Two-electron density-matrix bounds for singlet diaminocarbene (H₂NCNH₂), (12e, 11o)

The model geometry, chosen for the singlet, is planar C2v, with these bond lengths in Å: each C–N 1.34; N1–H1, N2–H3 1.02; N1–H2, N2–H4 1.01. Angles: N2–C–N1 113°, H1–N1–C 125°, H2–N1–C 119°. Dihedral: N2–C–N1–H1 0°. H is the Coulomb Hamiltonian of 12 electrons in the 11 natural orbitals of a ¹A₁ CASSCF/cc-pVDZ solution, with 6 inner orbitals (4 a₁, 2 b₂) kept full. This finite model is defined by its integrals in double precision, and its lower bounds say nothing about the continuum.

Orbitals (C2v labels; main atomic weights):
1 (b₁): π(C–N); N 2p 71%, C 2p 29%
2 (a₁): σ(C–N); C 2p 33%, N 2p 31%, N 2s 21%
3 (b₂): σ(C–N, N–H); N 2s 30%, N 2p 28%, C 2p 24%
4 (a₁): σ(N1–H2, N2–H4); N 2p 53%, H2/H4 1s 32%
5 (a₂): nonbonding π; N 2p 99%
6 (b₂): σ(C–N, N–H); N 2p 61%, H2/H4 1s 23%
7 (b₁): π*(C–N); C 2p 59%, N 2p 26%, non-valence 15%
8 (a₁): σ*(C–N); C 2s 25%, N 2s 23%, C 2p 17%
9 (b₂): σ*(N1–H2, N2–H4); H2/H4 1s 58%, N 2p 27%
10 (a₁): σ*(C–N, N–H); H2/H4 1s 44%, N 2p 31%
11 (b₂): σ*(C–N); C 2p 56%, N 2p 23%

The determinant Φ with occupations |22222200000⟩ lies at −149.0602 hartree. E is H's lowest singlet eigenvalue, in millihartree (mEh) from there, and −E will be called the correlation energy. How closely does each positivity condition bound E, and what does it forbid?

Energy bounds are rounded outwards (lower ones down, upper ones up). The gaps and percentages that follow come from the printed numbers, and are rounded down where marked ≥.

⟨H⟩ is linear in the one- and two-electron density matrices (the moments), so its minimum under conditions that every state obeys is a lower bound, here certified in interval arithmetic. The minimizing moments are called the optimum. With annihilators a, occupations n = a†a and their total N, ⟨B†B⟩ ≥ 0 for any linear combination B of monomials aa (D), a†a† (Q) or a†a (G). For aaa (T1) or a†aa (T2), the three-electron terms cancel in ⟨B†B + BB†⟩ ≥ 0. The moments are spin-invariant, and obey the sum rules ⟨X(N − 12)⟩ = ⟨XS_z⟩ = 0 for X = 1 or a†a. So the 12 electrons form 21 singlet and 45 triplet pairs, and the 10 holes 15 and 30. The 1,069 distinct moments fill blocks of these sizes.
operators | A₁ | A₂ | B₁ | B₂
D, Q, spin 0 | 24 | 12 | 12 | 18
D, Q, spin 1 | 13 | 12 | 12 | 18
G, spin 0 | 37 | 24 | 24 | 36
G, spin 1 | 37 | 24 | 24 | 36
T1, spin 1/2 | 120 | 100 | 100 | 120
T1, spin 3/2 | 40 | 45 | 40 | 40
T2, spin 1/2 | 364 | 301 | 302 | 364
T2, spin 3/2 | 160 | 145 | 140 | 160

H couples Φ by V = 104 mEh to a function with occupations |22220220000⟩ that lies Δ = 1167 above it, so those two alone reach about Δ/2 − √(V² + Δ²/4) = −9.2. Full CI (15,472 ¹A₁ functions) gives a state Ψ with the leading weights |22222200000⟩ 0.947, |22220220000⟩ 0.0045, |22212100110⟩ 0.0040, |02222220000⟩ 0.0024, |11222211000⟩ 0.0023, |22121211000⟩ 0.0021 and occupations 1.986, 1.985, 1.983, 1.980, 1.979, 1.977, 0.033, 0.021, 0.020, 0.019, 0.016. Ψ proves E ≤ −124.467 and is numerically exact, so a lower bound's gap to that is its own slack. Among cheaper upper bounds, CISD (142 functions) gives −118.0, CISDT (898 functions) gives −119.3 and CISDTQ (3,472 functions) gives −124.305.

In the ladder, Pauli caps each spin orbital at one electron. An eigenvalue is the least value of a condition's mean square over B with coefficients of norm 1, and the last column has those below −10⁻⁵ of the next two conditions, at each optimum.
conditions | E ≥ | gap | gap over −E | seconds | eigenvalues
D | −15527 | 15402.533 | 12375% | 0.4 | Q −5.0, G −30
D+Pauli | −12043 | 11918.533 | 9576% | 0.4 | Q −1.0, G −10
DQ | −2266 | 2141.533 | 1721% | 0.6 | G −4.0, T1 −0.50
DG | −149.9 | 25.433 | 20% | 0.7 | Q −0.026, T1 −0.023
DQG | −139.17 | 14.703 | 12% | 0.8 | T1 −0.0047, T2 −0.0087
DQG+T1 | −129.93 | 5.463 | 4.4% | 2.1 | T2 −0.0041
DQG+T2 | −124.865 | 0.398 | 0.32% | 18 | –
DQG+T1+T2 | −124.865 | 0.398 | 0.32% | 20 | –

D alone lets orbital 3 [σ(C–N, N–H)] hold 4.87 electrons, and Pauli closes 23% of the D gap.

The D+Pauli optimum violates Q, for example on orbitals 3 [σ(C–N, N–H)] and 5 [nonbonding π]. For B = a†₃↑a†₅↓, B†B = (1−n₃↑)(1−n₅↓) = 1 − n₃↑ − n₅↓ + n₃↑n₅↓ has the mean 0.001 in Ψ, but −0.894 in that optimum. In all, Q closes 82% of the D+Pauli gap. Imposing this inequality alone gives E ≥ −12031, or 0.1% of the gain from Q. All of Q on these 2 orbitals gives E ≥ −12019, or 0.2% of that gain.

The DQ optimum violates G, for example on orbitals 5 [nonbonding π] and 7 [π*(C–N)]. For B = a†₇↑a₅↑, B†B = n₅↑(1−n₇↑) = n₅↑ − n₅↑n₇↑ has the mean 0.983 in Ψ, but −0.901 in that optimum. In all, G closes 99.3% of the DQ gap. Imposing this inequality alone gives E ≥ −2228, or 1.8% of the gain from G. All of G on these 2 orbitals gives E ≥ −2222, or 2.1% of that gain.

The DG optimum violates Q, for example on orbitals 1 [π(C–N)], 5 [nonbonding π] and 7 [π*(C–N)]. Take B₁ = a†₇↑a†₇↓, B₂ = a†₅↑a†₅↓ and B₃ = a†₁↑a†₁↓.
rounded mean of | Ψ | DG
B₁†B₁ = (1−n₇↑)(1−n₇↓) = 1 − n₇↑ − n₇↓ + n₇↑n₇↓ | 0.974 | 0.977
B₂†B₂ = (1−n₅↑)(1−n₅↓) = 1 − n₅↑ − n₅↓ + n₅↑n₅↓ | 0.005 | 0.009
B₃†B₃ = (1−n₁↑)(1−n₁↓) = 1 − n₁↑ − n₁↓ + n₁↑n₁↓ | 0.003 | 0.009
B₁†B₂ = a₇↓a₇↑a†₅↑a†₅↓ = a†₅↑a†₅↓a₇↓a₇↑ | −0.067 | −0.087
B₁†B₃ = a₇↓a₇↑a†₁↑a†₁↓ = a†₁↑a†₁↓a₇↓a₇↑ | −0.050 | −0.074
B₂†B₃ = a₅↓a₅↑a†₁↑a†₁↓ = a†₁↑a†₁↓a₅↓a₅↑ | 0.004 | −0.007
For B = B₁ + 4B₂ + 4B₃, the last column gives ⟨B†B⟩ = 0.977 + 16×0.009 + 16×0.009 − 8×0.087 − 8×0.074 − 32×0.007 = −0.247, against 0.294 in Ψ. In all, Q closes 42% of the DG gap. Imposing this 3×3 block alone gives E ≥ −149.4, or 4.7% of the gain from Q. All of Q on these 3 orbitals gives E ≥ −149.4, or 4.7% of that gain.

The DQG optimum violates T1, for example on orbitals 1 [π(C–N)], 5 [nonbonding π] and 7 [π*(C–N)]. Take B₁ = a₅↓a₅↑a₁↑ and B₂ = a₇↓a₇↑a₁↑ (braces are anticommutators).
rounded mean of | Ψ | DQG
{B₁†, B₁} = n₁↑n₅↑n₅↓ + (1−n₁↑)(1−n₅↑)(1−n₅↓) = 1 − n₁↑ − n₅↑ − n₅↓ + n₁↑n₅↑ + n₁↑n₅↓ + n₅↑n₅↓ | 0.9777 | 0.9771
{B₂†, B₂} = n₁↑n₇↑n₇↓ + (1−n₁↑)(1−n₇↑)(1−n₇↓) | 0.0054 | 0.0041
{B₁†, B₂} = [n₁↑ + (1−n₁↑)]a†₅↑a†₅↓a₇↓a₇↑ = a†₅↑a†₅↓a₇↓a₇↑ | −0.0674 | −0.0800
In the last column the cross term's size exceeds the Cauchy–Schwarz limit √(0.9771×0.0041) = 0.0633. For B = B₁ + 9B₂, ⟨B†B + BB†⟩ = 0.9771 + 81×0.0041 − 18×0.0800 = −0.1308, against 0.2019 in Ψ. In all, T1 closes 63% of the DQG gap. Imposing this 2×2 block alone gives E ≥ −139.05, or 1.3% of the gain from T1. All of T1 on these 3 orbitals gives E ≥ −138.97, or 2.2% of that gain.

The DQG optimum violates T2, for example on orbitals 5 [nonbonding π], 6 [σ(C–N, N–H)] and 7 [π*(C–N)]. For B = a†₆↑a₇↑a₅↑, {B†, B} = n₅↑(1−n₆↑)n₇↑ + (1−n₅↑)n₆↑(1−n₇↑) = n₆↑ − n₅↑n₆↑ + n₅↑n₇↑ − n₆↑n₇↑ has the mean 0.0014 in Ψ, but −0.0009 in that optimum. In all, T2 closes 97% of the DQG gap. Imposing this inequality alone gains next to nothing. All of T2 on these 3 orbitals gains next to nothing.

T2 closes 93% of the DQG+T1 gap. Its eigenvalue −0.0041 at that optimum belongs to B = 0.39 a†₁↑a₇↑a₅↑ + 0.38 a†₅↑a₇↑a₁↑ + 0.31 a†₅↓a₇↑a₁↓ + 0.26 a†₁↓a₇↑a₅↓ − 0.13 a†₄↑a₉↑a₁↑ + …

The optima's moments, here and above, are uncertified. In this selection, n with no arrow counts both spins, and S is an orbital's spin.
rounded mean of | Ψ | DQG+T1+T2 | DQG+T1 | DQG | DQ
n₁ | 1.986 | 1.986 | 1.984 | 1.980 | 1.601
n₂ | 1.985 | 1.985 | 1.984 | 1.981 | 1.001
n₃ | 1.983 | 1.983 | 1.983 | 1.982 | 1.001
n₄ | 1.980 | 1.980 | 1.980 | 1.978 | 1.000
n₅ | 1.979 | 1.979 | 1.977 | 1.973 | 1.000
n₆ | 1.977 | 1.977 | 1.974 | 1.976 | 1.000
n₇ | 0.033 | 0.034 | 0.035 | 0.041 | 1.397
n₈ | 0.021 | 0.021 | 0.024 | 0.023 | 1.000
n₉ | 0.020 | 0.020 | 0.023 | 0.025 | 1.000
n₁₀ | 0.019 | 0.019 | 0.020 | 0.021 | 1.000
n₁₁ | 0.016 | 0.016 | 0.016 | 0.019 | 1.000
a†₇↑a†₇↓a₅↓a₅↑ | −0.067 | −0.068 | −0.070 | −0.080 | −0.049
a†₇↑a†₇↓a₁↓a₁↑ | −0.050 | −0.050 | −0.053 | −0.065 | 0.018
a†₉↑a†₉↓a₄↓a₄↑ | −0.039 | −0.039 | −0.038 | −0.036 | −0.022
S₅·S₇ | −0.006 | −0.007 | −0.006 | −0.007 | 0.902
S₁·S₇ | −0.005 | −0.005 | −0.004 | −0.004 | −0.023

So −124.865 ≤ E ≤ −124.467. CISD provably holds at least 118.0/139.17 ≥ 84.7% of the correlation energy by DQG, and 118.0/124.865 ≥ 94.5% by DQG+T1+T2.